Slowest relaxation of a stirred mixture of 4 species

N particles react by
A + C ⇌ A + D, k = 3 forward, 1 back
A + C ⇌ 2B, k = 9 forward, 2 back
A + D ⇌ 2B, k = 3 forward, 2 back
B + C ⇌ B + D, k = 3 forward, 1 back
2C ⇌ 2D, k = 9 forward, 1 back
C + D ⇌ 2D, k = 3 forward, 1 back
at rates k·nn′/N, or k·n(n − 1)/N for like reactants. Bound the master equation's least nonzero decay rate Δ, over all compositions, as N → ∞.

All bounds are rounded outwards (lower ones down, upper ones up). The percentage width comes from the printed bounds.

Write dp/dt = −Hp/N. Detailed balance holds at A:B:C:D = 2:3:1:3, so H is similar to a sum of positive terms hᵢⱼ, one for each pair of particles. It conserves n(B) + 2n(C) + 2n(D). Two particles: H = [[12,−1,−4], [−3,4,−4], [−9,−3,8]] on AC,AD,BB; H = [[3,−1], [−3,1]] on BC,BD; H = [[18,0,−2], [0,3,−2], [−18,−3,4]] on CC,CD,DD; and H = 0 on any other pair. So a pair term has norm at most 20.263.

Upper bounds. The fractions obey a′ = −9ac − 3ad + 4b², b′ = 18ac + 6ad − 8b², c′ = −12ac + ad + 2b² − 3bc + bd − 18c² − 3cd + 3d², d′ = 3ac − 4ad + 2b² + 3bc − bd + 18c² + 3cd − 3d². Near an equilibrium, linear observables are eigenfunctions up to an error of order 1/√N, so each nonzero eigenvalue x of the linearized dynamics is at least Δ. Among the species present, its matrix is minus the Jacobian. For absent species it is instead minus the rate matrix of one such particle in that background, which counts as lost when a reaction leaves two of them. A search for equilibria with low x gave these examples. By composition A:B:C:D,
1:0:0:0 has [[0,0,0,0], [0,0,0,0], [0,0,12,−1], [0,0,−3,4]], x²(x² − 16x + 45) = 0, so Δ ≤ 8 − √19 ≤ 3.64111.
0:0:1:3 has [[18,0,0,0], [0,0,0,0], [0,0,45,−15], [0,0,−45,15]]/4, x²(2x − 9)(x − 15) = 0, so Δ ≤ 9/2.
72:18:1:3 has [[18,−144,648,216], [−36,288,−1296,−432], [9,−72,963,−105], [9,−72,−315,321]]/94, x²(2209x² − 37365x + 134190) = 0, so Δ ≤ 5.174.
2:3:1:3 has [[18,−24,18,6], [−36,48,−36,−12], [9,−12,78,−20], [9,−12,−60,26]]/9, x²(27x² − 510x + 2300) = 0, so Δ ≤ (85 − 5√13)/9 ≤ 7.442.
1:3:2:6 has [[36,−24,9,3], [−72,48,−18,−6], [18,−12,111,−34], [18,−12,−102,37]]/12, x²(48x² − 928x + 4189) = 0, so Δ ≤ (116 − √889)/12 ≤ 7.182.

Lower bounds. H² sums products of pair terms that coincide (≥ 0), share one particle (T) or are disjoint (R ≥ 0). If T + tR ≥ κH for n particles and some fixed t, averaging over the n-subsets of N particles gives T + tR(n − 3)/(N − 3) ≥ κH(N − 2)/(n − 2). For large N the left side is at most H², so Δ ≥ κ/(n − 2). For n = 3, κ is the least generalized eigenvalue away from the zero mode. On the classes of connected states on which H acts:
AAC,AAD,ABB: H = [[24,−2,−4], [−6,8,−4], [−18,−6,8]], T = [[294,−32,−44], [−96,38,−4], [−198,−6,48]], κ² − 16κ + 45 = 0, κ = 8 − √19
ABC,ABD,BBB: H = [[15,−2,−12], [−6,5,−12], [−9,−3,24]], T = [[150,4,−216], [12,38,−168], [−162,−42,384]], 7κ² − 152κ + 628 = 0, κ = (76 − 2√345)/7
ACC,ACD,ADD,BBC,BBD: H = [[42,−1,−2,−4,0], [−6,19,−4,−4,−4], [−18,−6,12,0,−4], [−18,−3,0,14,−2], [0,−9,−6,−6,10]], T = [[1152,−39,−60,−144,20], [−234,210,−66,−48,−16], [−540,−99,108,120,−28], [−648,−36,60,156,−28], [270,−36,−42,−84,52]], 129κ⁴ − 6314κ³ + 90077κ² − 436740κ + 644436 = 0, κ = 2.759
BCC,BCD,BDD: H = [[24,−1,−2], [−6,7,−4], [−18,−6,6]], T = [[234,−21,−12], [−126,48,−18], [−108,−27,30]], 3κ² − 47κ + 159 = 0, κ = (47 − √301)/6
CCC,CCD,CDD,DDD: H = [[54,0,−2,0], [0,24,−2,−6], [−54,−6,10,−6], [0,−18,−6,12]], T = [[1944,0,−84,12], [0,306,−30,−72], [−2268,−90,168,−54], [324,−216,−54,114]], 5κ³ − 286κ² + 4305κ − 18720 = 0, κ = 8.035
So Δ ≥ 2.75.
For n = 4, t = 1, κ is the least generalized eigenvalue away from the zero mode. On the worst classes of connected states on which H acts:
AAAC,AAAD,AABB: H = [[36,−3,−4], [−9,12,−4], [−27,−9,8]], T + R = [[882,−96,−88], [−288,114,−8], [−594,−18,96]], κ² − 32κ + 180 = 0, κ = 16 − 2√19
AACC,AACD,AADD,ABBC,ABBD,BBBB: H = [[66,−2,−2,−4,0,0], [−12,35,−6,−4,−4,0], [−18,−9,20,0,−4,0], [−36,−6,0,26,−3,−24], [0,−18,−12,−9,14,−24], [0,0,0,−9,−3,48]], T + R = [[3468,−158,−116,−284,28,96], [−948,956,−228,−124,−84,192], [−1044,−342,356,144,−64,96], [−2556,−186,144,768,−12,−1248], [756,−378,−192,−36,264,−1056], [324,108,36,−468,−132,1920]], κ = 9.283
ABCC,ABCD,ABDD,BBBC,BBBD: H = [[48,−2,−2,−12,0], [−12,23,−6,−12,−12], [−18,−9,14,0,−12], [−18,−3,0,33,−3], [0,−9,−6,−9,27]], T + R = [[1830,−86,−68,−720,84], [−516,506,−96,−312,−264], [−612,−144,230,432,−276], [−1080,−78,72,996,−132], [378,−198,−138,−396,588]], κ = 11.43
ACCC,ACCD,ACDD,ADDD,BBCC,BBCD,BBDD: H = [[90,−1,−2,0,−4,0,0], [−9,52,−4,−6,−4,−4,0], [−54,−12,30,−9,0,−4,−4], [0,−18,−9,24,0,0,−4], [−27,−3,0,0,38,−2,−2], [0,−18,−6,0,−12,19,−6], [0,0,−9,−9,−18,−9,16]], T + R = [[6696,−114,−192,24,−432,20,16], [−1026,2166,−222,−288,−240,−184,72], [−5184,−666,864,−324,384,−76,−48], [648,−864,−324,534,144,144,−88], [−2916,−180,96,36,1104,−82,−52], [810,−828,−114,216,−492,376,−132], [972,486,−108,−198,−468,−198,232]], κ = 7.109
So Δ ≥ 3.55.

Lower bounds on Δ as n grows. Knabe's version uses only the n-particle gap ε and the pair term's norm, and the other columns are κ/(n − 2):
n | largest matrix | gap ε of H ≥ | Knabe (ε − 20.263)/(n − 2) | t = 0 | t = 1 | t = 100 | seconds
3 | 5 | 11.13 | none | 2.75 | 2.75 | 2.75 | 0.05
4 | 7 | 16.21 | none | 3.46 | 3.554 | 3.64110 | 0.07
5 | 9 | 20 | none | 3.64110 | 3.64110 | 3.64110 | 0.09
7 | 15 | 27.42 | 1.4314 | 3.64110 | 3.64110 | 3.64110 | 0.1
10 | 26 | 38.43 | 2.27 | 3.64110 | 3.64110 | 3.64110 | 0.2
15 | 51 | 56.7 | 2.80 | 3.64110 | 3.64110 | 3.64110 | 0.3
25 | 126 | 93.16 | 3.16 | 3.64110 | 3.64110 | 3.64110 | 1

So 3.64110 ≤ Δ ≤ 3.64111, a width of under 0.001% of the upper bound. A worst state (uncertified) at n = 25, t = 100 has mean composition 96:<1:<1:4%, against 100:0:0:0% for the best equilibrium above.